O(6) quantum rotors on the tetragonal lattice

Each site of the infinite tetragonal lattice (square layers directly above one another) has a unit vector n with 6 components, whose squared angular momentum L² has levels l(l + 4). A site has 4 in-plane bonds and 2 interlayer bonds.
H = ½ Σ L_i² − 5 Σ_in-plane n_i·n_j − (5/2) Σ_interlayer n_i·n_j.
Bound the ground-state energy per site, e.

Bounds are rounded outwards (lower ones down, upper ones up). Gaps come from the printed bounds.

Write the coupling as −(25/2)n·γn, where the matrix γ has 0.2 on in-plane bonds and 0.1 on interlayer bonds. Then −1 ≤ γ ≤ 1, and dropping L² gives e ≥ −25/2. Next give each bond the share |γ_ij| of its ends' kinetic energy. Its ground state is rotation invariant, and there it is |γ_ij| times the pendulum L² − 25 cos θ, with cos θ = n_i·n_j, which is tridiagonal on the zonal harmonics C_l, since cos θ C_l = ((l + 4)C_(l+1) + l C_(l−1))/(2l + 4). Its off-diagonal entries are negative, so putting any positive numbers in place of the C_l bounds it by the least ratio of a row's value to its C_l. Successive ratios C_l/C_(l−1) = 0.452, 0.34, 0.262, 0.206, 0.167, 0.169, 1, 1, … give at least −11.31. The shares add up to ½ per site, so e ≥ −5.655.

Completing a square gives L_i² ≥ div F_i − F_i² for any tangent field F_i. For a matrix B = b(γ), let F_i be the part of (Bn)_i tangent to the sphere, and s = n_i·(Bn)_i. Then L_i² ≥ 5(B_ii − s) + s² − (Bn)_i², and s² − 5s ≥ −25/4. What is left of H is a quadratic form in unit vectors, which its extreme eigenvalue bounds, so
e ≥ (5/2) tr b − 25/8 − ½ max(b² + 25γ),
with the trace taken per site and the maximum over −1 ≤ γ ≤ 1. Closed walks, with steps u = 0.2 and v = 0.1, give tr γ² = 4u² + 2v² = 0.18, tr γ⁴ = 36u⁴ + 48u²v² + 6v⁴ = 0.0774 and tr γ⁶ = 400u⁶ + 1080u⁴v² + 360u²v⁴ + 20v⁶ = 0.04434, while tr γ = tr γ³ = tr γ⁵ = 0.
b = 4.37 − 2.86γ has tr b = 4.37 and b² + 25γ = 19.0969 + 0.0036γ + 8.1796γ² ≤ 27.281, so e ≥ −5.841.
b = 5.01 − 2.83γ − 1.53γ² has tr b = 4.7346 and b² + 25γ = 25.1001 − 3.3566γ − 7.3217γ² + 8.6598γ³ + 2.3409γ⁴ ≤ 25.423, so e ≥ −4.000.
b = 5.02 − 2.48γ − 1.26γ² − 0.84γ³ has tr b = 4.7932 and b² + 25γ = 25.2004 + 0.1008γ − 6.5γ² − 2.184γ³ + 5.754γ⁴ + 2.1168γ⁵ + 0.7056γ⁶ ≤ 25.201, so e ≥ −3.743.
The spherical model's b = √(25 − 25γ) has tr b ≥ 4.8627 by Gauss quadrature, so e ≥ −3.469, which is the spin-wave energy less 25/8.

From above, independent rotors with |ψ|² = exp(κ cos θ) have ⟨cos θ⟩ = m(κ) = I₃(κ)/I₂(κ) and energy (5/8)κm − (25/2)m². At κ = 7.5, m = 0.70465 and e ≤ −2.903. If |ψ|² is the distribution of the directions of correlated Gaussian vectors, the bound is only −2.544.

The table collects the lower bounds, by the degree of b. Gaps to −2.903 are relative to the best trial state's |e|, 2.903.
method | e ≥ | gap | seconds
single bonds | −5.655 | 95% | –
degree 1 | −5.841 | 101% | 0.007
degree 2 | −4.000 | 38% | 0.01
degree 3 | −3.743 | 29% | 0.01
degree 5 | −3.540 | 22% | 0.02
degree 8 | −3.485 | 20% | 0.1
square root | −3.469 | 19% | 0.2
So −3.469 ≤ e ≤ −2.903. Second-order perturbation theory gives −(2 × 25 + 25/4)/30 ≈ −1.875, above a trial state. Spin waves give −25/2 + 5/2 × 4.863 ≈ −0.34, above a trial state.
The structure factor S(k) averages to n² = 1 over the zone. For k ≠ 0, reflection positivity caps each component's susceptibility at 1/ε, with ε = 25(1 − γ(k)), and its double commutator with H is 5/6. So S(k) ≤ ½√(30/ε), whose average is at most ½√30 × 0.226. The rest, at least 0.38, must sit at k = 0, which proves long-range order.

With N components, the coupling scaled as N(N − 1), and the better lower bound's gap relative to the size of the upper bound:
N | factor | e ≥ (bonds) | e ≥ (square root) | e ≤ | state | gap
2 | 1/15 | −0.414 | −0.331 | −0.249 | product | 33%
3 | 0.2 | −1.184 | −0.826 | −0.660 | product | 25%
5 | 2/3 | −3.81 | −2.40 | −1.98 | product | 21%
9 | 2.4 | −13.39 | −7.87 | −6.67 | product | 18%
16 | 8 | −44.03 | −24.98 | −22.28 | Gaussian | 12%
32 | 496/15 | −180.57 | −100.04 | −94.51 | Gaussian | 5.9%